Sobolev-type inequalities for a three-term power-law potential in three dimensions

(a) A particle in three dimensions has H = −∇² + V with V = r⁴/4 + r/4 − 1/r (ħ²/2m = 1). E₀ is its lowest energy with angular momentum ℓ = 2. Bound E₀ from below by integrals over the classically allowed region.
(b) As in (a), with V = r⁴ + r/4 − 1/r.
(c) As in (a), with V = 4r⁴ + r/4 − 1/r.

Bounds are rounded outwards (lower ones down, upper ones up), and integrals are rounded up. Gaps and percentages come from the rounded numbers as printed.

(a) Writing ψ = r²Yf(r), with Y a spherical harmonic, makes f a radial function in 7 dimensions, with ∇²f = f″ + 6f′/r and weight r⁶.

On the line, a well −v binds with energy at most κ², where κ^(2p − 1) = Cₚ∫vᵖ, C₁ = 1/2, C₂ = 3/16 and C₃ = 5/36 (Keller's sharp form of Sobolev's inequality). In the variable ln r, H ≥ μ says that the well r²(μ − V) binds with κ ≤ 5/2. V increases, so for μ = V(R) it is enough that Cₚ∫r^(2p − 1)(μ − V)ᵖ dr over (0, R) is at most (5/2)^(2p − 1).

With r = Rs, μ − V = a(1 − s⁴) + b(1 − s) + k(1/s − 1), where a = R⁴/4, b = R/4 and k = 1/R. Let Iₚ = ∫r^(2p − 1)(μ − V)ᵖ over (0, R).

I₁ = R²(a/3 + b/6 + k/2) = R⁶/12 + R³/24 + R/2. At R = 1.85, with each term rounded up, that is at most 3.341 + 0.264 + 0.925 = 4.53, within the allowed 5, so E₀ ≥ (1/4)·1.85⁴ + (1/4)·1.85 − 1/1.85 > 2.850.

I₂ = R⁴(a²/12 + 13ab/180 + 11ak/84 + b²/60 + bk/15 + k²/12) = R¹²/192 + 13R⁹/2880 + 11R⁷/336 + R⁶/960 + R⁴/60 + R²/12. At R = 2.2, with each term rounded up, that is at most 66.96 + 5.45 + 8.17 + 0.12 + 0.4 + 0.41 = 81.51, within the allowed 250/3, so E₀ ≥ (1/4)·2.2⁴ + (1/4)·2.2 − 1/2.2 = 40919/6875 > 5.951.

I₃ = R⁶(8a³/315 + 12a²b/385 + 68a²k/1365 + 41ab²/3080 + 52abk/1155 + ak²/24 + b³/504 + 3b²k/280 + 3bk²/140 + k³/60) = R¹⁸/2520 + 3R¹⁵/6160 + 17R¹³/5460 + 41R¹²/197120 + 13R¹⁰/4620 + R⁹/32256 + R⁸/96 + 3R⁷/4480 + 3R⁵/560 + R³/60. At R = 2.19, with each term rounded up, that is at most 532.9 + 62.3 + 83 + 2.6 + 7.2 + 0.1 + 5.6 + 0.2 + 0.3 + 0.2 = 694.4, within the allowed 5625/8, so E₀ ≥ (1/4)·2.19⁴ + (1/4)·2.19 − 1/2.19 > 5.841.

Upper bound. The mean energy of any trial state is at least E₀. The state f = e^(−a²r²/2) has ⟨rⁿ⁺²⟩/⟨rⁿ⟩ = (n + 7)/(2a²) and ⟨r⟩ = 16/(5√π·a), and kinetic energy 7a²/2. So ⟨H⟩ = 7a²/2 + 63/(16a⁴) + 4/(5√π·a) − 16a/(15√π), which has a minimum near a = 1.17, and a = 7/6 gives E₀ ≤ 343/72 + 729/343 + 24/(35√π) − 56/(45√π) < 6.575.

So 5.951 ≤ E₀ ≤ 6.575, a gap of 13% of the kinetic energy (4.74). Numerically (uncertified) E₀ ≈ 6.5438. On the same scale the lower bounds 2.850, 5.951 and 5.841 miss it by 78%, 13% and 15%, and the upper by 0.66%.

(b) With r = Rs, μ − V = a(1 − s⁴) + b(1 − s) + k(1/s − 1), where a = R⁴, b = R/4 and k = 1/R.

I₁ = R²(a/3 + b/6 + k/2) = R⁶/3 + R³/24 + R/2. At R = 1.5, with each term rounded up, that is at most 3.797 + 0.141 + 0.75 = 4.688, within the allowed 5, so E₀ ≥ 1.5⁴ + (1/4)·1.5 − 1/1.5 = 229/48 > 4.77.

I₂ = R⁴(a²/12 + 13ab/180 + 11ak/84 + b²/60 + bk/15 + k²/12) = R¹²/12 + 13R⁹/720 + 11R⁷/84 + R⁶/960 + R⁴/60 + R²/12. At R = 1.755, with each term rounded up, that is at most 71.15 + 2.86 + 6.72 + 0.04 + 0.16 + 0.26 = 81.19, within the allowed 250/3, so E₀ ≥ 1.755⁴ + (1/4)·1.755 − 1/1.755 > 9.35.

I₃ = R⁶(8a³/315 + 12a²b/385 + 68a²k/1365 + 41ab²/3080 + 52abk/1155 + ak²/24 + b³/504 + 3b²k/280 + 3bk²/140 + k³/60) = 8R¹⁸/315 + 3R¹⁵/385 + 68R¹³/1365 + 41R¹²/49280 + 13R¹⁰/1155 + R⁹/32256 + R⁸/24 + 3R⁷/4480 + 3R⁵/560 + R³/60. At R = 1.745, with each term rounded up, that is at most 571.7 + 33.1 + 69.3 + 0.7 + 3 + 0.1 + 3.6 + 0.1 + 0.1 + 0.1 = 681.8, within the allowed 5625/8, so E₀ ≥ 1.745⁴ + (1/4)·1.745 − 1/1.745 > 9.13.

Upper bound. The state f = e^(−a²r²/2) has ⟨rⁿ⁺²⟩/⟨rⁿ⟩ = (n + 7)/(2a²) and ⟨r⟩ = 16/(5√π·a), and kinetic energy 7a²/2. So ⟨H⟩ = 7a²/2 + 63/(4a⁴) + 4/(5√π·a) − 16a/(15√π), which has a minimum near a = 1.46, and a = 3/2 gives E₀ ≤ 63/8 + 28/9 + 8/(15√π) − 8/(5√π) < 10.39.

So 9.35 ≤ E₀ ≤ 10.39, a gap of 14% of the kinetic energy (7.43). Numerically (uncertified) E₀ ≈ 10.302. On the same scale the lower bounds 4.77, 9.35 and 9.13 miss it by 74%, 13% and 16%, and the upper by 1.2%.

(c) With r = Rs, μ − V = a(1 − s⁴) + b(1 − s) + k(1/s − 1), where a = 4R⁴, b = R/4 and k = 1/R.

I₁ = R²(a/3 + b/6 + k/2) = 4R⁶/3 + R³/24 + R/2. At R = 1.2, with each term rounded up, that is at most 3.982 + 0.072 + 0.6 = 4.654, within the allowed 5, so E₀ ≥ 4·1.2⁴ + (1/4)·1.2 − 1/1.2 = 14552/1875 > 7.76.

I₂ = R⁴(a²/12 + 13ab/180 + 11ak/84 + b²/60 + bk/15 + k²/12) = 4R¹²/3 + 13R⁹/180 + 11R⁷/21 + R⁶/960 + R⁴/60 + R²/12. At R = 1.4, with each term rounded up, that is at most 75.6 + 1.5 + 5.53 + 0.01 + 0.07 + 0.17 = 82.88, within the allowed 250/3, so E₀ ≥ 4·1.4⁴ + (1/4)·1.4 − 1/1.4 > 15.00.

I₃ = R⁶(8a³/315 + 12a²b/385 + 68a²k/1365 + 41ab²/3080 + 52abk/1155 + ak²/24 + b³/504 + 3b²k/280 + 3bk²/140 + k³/60) = 512R¹⁸/315 + 48R¹⁵/385 + 1088R¹³/1365 + 41R¹²/12320 + 52R¹⁰/1155 + R⁹/32256 + R⁸/6 + 3R⁷/4480 + 3R⁵/560 + R³/60. At R = 1.39, with each term rounded up, that is at most 609.9 + 17.5 + 57.7 + 0.2 + 1.3 + 0.1 + 2.4 + 0.1 + 0.1 + 0.1 = 689.4, within the allowed 5625/8, so E₀ ≥ 4·1.39⁴ + (1/4)·1.39 − 1/1.39 > 14.56.

Upper bound. The state f = e^(−a²r²/2) has ⟨rⁿ⁺²⟩/⟨rⁿ⟩ = (n + 7)/(2a²) and ⟨r⟩ = 16/(5√π·a), and kinetic energy 7a²/2. So ⟨H⟩ = 7a²/2 + 63/a⁴ + 4/(5√π·a) − 16a/(15√π), which has a minimum near a = 1.84, and a = 9/5 gives E₀ ≤ 567/50 + 4375/729 + 4/(9√π) − 48/(25√π) < 16.51.

So 15.00 ≤ E₀ ≤ 16.51, a gap of 13% of the kinetic energy (11.7). Numerically (uncertified) E₀ ≈ 16.387. On the same scale the lower bounds 7.76, 15.00 and 14.56 miss it by 74%, 12% and 16%, and the upper by 1.1%.